Bottom of the lowest band, from local energies, in a tetragonal lattice with space group P4₂22

A particle in the infinite continuum has H = −∇² + V, where

V = 0.8 C₁ + 0.8 C₂ − C₃ − 2.5 C₄
C₁ = cos x + cos y
C₂ = cos x cos z − cos y cos z
C₃ = cos x cos y
C₄ = sin x sin y sin z

The coordinates are the phases bᵢ·r of the cell's reciprocal basis, so ∇² = ∂x² + ∂y² + 0.75∂z², with energies in units of ħ²b₁²/2m. Reciprocal vectors G = (h, j, l) have integer entries, and |G|² = h² + j² + 0.75l². Bound the least energy E₀, which is measured from V's mean.

Bounds are rounded outwards (lower ones down, upper ones up). Percentages come from the printed numbers.

Term by term V ≥ −(0.8×2 + 0.8×2 + 1×1 + 2.5×1) = −6.7, and subdividing the cell proves V ≥ v = −2.93. To improve on E₀ ≥ −2.93, write H = (∇ + ∇S)†·(∇ + ∇S) + ε, with S real and periodic. Here ε = V + ∇²S − |∇S|² is the local energy of exp(−S). The first term is nonnegative and annihilates exp(−S), so min ε ≤ E₀ ≤ max ε (Barta).

Build S from C₁, C₂, C₃ and C₄. Each symmetrized wave C below has −∇²C = tC, so its coefficient in ∇Cᵢ·∇Cⱼ is that in CᵢCⱼ times (tᵢ + tⱼ − t)/2.

wave | t | size at most
C₁ | 1 | 2
C₂ | 1.75 | 2
C₃ | 2 | 1
C₄ | 2.75 | 1
C₅ = cos 2z | 3 | 1
C₆ = cos 2x + cos 2y | 4 | 2
C₇ = cos 2x cos z − cos 2y cos z | 4.75 | 2
C₈ = cos 2x cos y + cos x cos 2y | 5 | 2
C₉ = cos x cos y cos 2z | 5 | 1
C₁₀ = cos 2x cos y cos z − cos x cos 2y cos z | 5.75 | 2
C₁₁ = sin 2x sin y sin z + sin x sin 2y sin z | 5.75 | 2
C₁₂ = cos 2x cos 2z + cos 2y cos 2z | 7 | 2
C₁₃ = cos 2x cos 2y | 8 | 1
C₁₄ = sin 2x sin y sin 2z − sin x sin 2y sin 2z | 8 | 2
C₁₅ = sin 2x sin 2y sin z | 8.75 | 1
C₁₆ = cos 2x cos 2y cos 2z | 11 | 1

C₁² = 1 + 2 C₃ + (1/2) C₆, so |∇C₁|² = 1 − (1/2) C₆
C₁C₂ = (1/2) C₇, so ∇C₁·∇C₂ = −(1/2) C₇
C₁C₃ = (1/2) C₁ + (1/2) C₈, so ∇C₁·∇C₃ = (1/2) C₁ − (1/2) C₈
C₁C₄ = (1/2) C₁₁, so ∇C₁·∇C₄ = −(1/2) C₁₁
C₂² = 1/2 − C₃ + (1/2) C₅ + (1/4) C₆ − C₉ + (1/4) C₁₂, so |∇C₂|² = 7/8 − (3/4) C₃ + (1/8) C₅ − (1/16) C₆ + (3/4) C₉ − (7/16) C₁₂
C₂C₃ = −(1/2) C₂ + (1/2) C₁₀, so ∇C₂·∇C₃ = −(1/2) C₂ − (1/2) C₁₀
C₂C₄ = (1/4) C₁₄, so ∇C₂·∇C₄ = −(7/16) C₁₄
C₃² = 1/4 + (1/4) C₆ + (1/4) C₁₃, so |∇C₃|² = 1/2 − (1/2) C₁₃
C₃C₄ = (1/4) C₁₅, so ∇C₃·∇C₄ = −(1/2) C₁₅
C₄² = 1/8 − (1/8) C₅ − (1/8) C₆ + (1/8) C₁₂ + (1/8) C₁₃ − (1/8) C₁₆, so |∇C₄|² = 11/32 − (5/32) C₅ − (3/32) C₆ − (3/32) C₁₂ − (5/32) C₁₃ + (11/32) C₁₆

For S = s₁C₁ + s₂C₂ + s₃C₃ + s₄C₄, ε has mean −s₁² − 0.875 s₂² − 0.5 s₃² − 0.34375 s₄², and its terms include C₁ times 0.8 − s₁ − s₁s₃, C₂ times 0.8 − 1.75 s₂ + s₂s₃, C₃ times −1 − 2 s₃ + 0.75 s₂² and C₄ times −2.5 − 2.75 s₄.

The coefficients 0.8, 16/35, −0.5 and −10/11 would make ∇²S cancel V. Tuned for a term-by-term estimate, S = 0.36 C₂ − 0.45 C₃ − 0.61 C₄ gives
ε = −0.342559375 + 0.8 C₁ + 0.008 C₂ − 0.0028 C₃ − 0.8225 C₄ + 0.041940625 C₅ + 0.042984375 C₆ − 0.0972 C₉ − 0.162 C₁₀ + 0.091584375 C₁₂ + 0.159390625 C₁₃ − 0.19215 C₁₄ + 0.2745 C₁₅ − 0.127909375 C₁₆.
The waves add up to at most 4.120 in size, so E₀ ≥ −4.47, which is no better than v.

Tuned for the true minimum, S = 0.43 C₁ + 0.2 C₂ − 0.28 C₃ − 0.55 C₄ gives
ε = −0.363084375 + 0.4904 C₁ + 0.394 C₂ − 0.41 C₃ − 0.9875 C₄ + 0.042265625 C₅ + 0.123309375 C₆ + 0.086 C₇ − 0.1204 C₈ − 0.03 C₉ − 0.056 C₁₀ − 0.2365 C₁₁ + 0.045859375 C₁₂ + 0.086465625 C₁₃ − 0.09625 C₁₄ + 0.154 C₁₅ − 0.103984375 C₁₆.
At (π/2, π/2, π/2), ε ≈ −1.36, and subdivision proves −1.40 ≤ ε ≤ 1.4 everywhere.

Since min ε is concave in S, it can be maximized numerically, and then proved by subdivision. The listed waves join S in order of their terms' sizes in the last ε above. The shortfall is measured from the upper end of −1.0895 ≤ E₀ ≤ −1.0894, which Ritz's method and a Schur complement give in 578 fully symmetric functions (the ground state is positive, so it has that symmetry).

waves in S | rounded coefficients of C₁, C₂, C₃, C₄ | E₀ ≥ | relative shortfall | time
C₁, C₂, C₃ and C₄ | 0.42, 0.20, −0.27, −0.55 | −1.390 | 28% | 0.5 s
+ C₆, C₁₁ | 0.62, 0.18, −0.14, −0.68 | −1.314 | 21% | 2.2 s
+ C₇, C₈, C₁₄ | 0.61, 0.19, −0.27, −0.69 | −1.240 | 14% | 0.7 s
+ C₅, C₉, C₁₀, C₁₂, C₁₃, C₁₅, C₁₆ | 0.63, 0.22, −0.30, −0.70 | −1.165 | 6.9% | 0.8 s
+ 16 more from the previous row's ε | 0.73, 0.24, −0.29, −0.78 | −1.120 | 2.8% | 1.1 s

Add one wave to C₁, C₂, C₃ and C₄ and optimize again, for six of the twelve others. C₆ with a rounded coefficient of 0.033 gives E₀ ≥ −1.340 (removing 17% of the shortfall), C₈ with −0.020 gives −1.372 (6.0%), C₁₁ with −0.033 gives −1.332 (19%) and C₁₅ with 0.013 gives −1.370 (6.7%). C₇ and C₁₄ each remove little or nothing.

Second-order perturbation theory gives −0.8²×1/1 − 0.8²×(1/2)/1.75 − 1²×(1/4)/2 − 2.5²×(1/8)/2.75 ≈ −1.232, which is provably too low, by about 13% of |E₀|.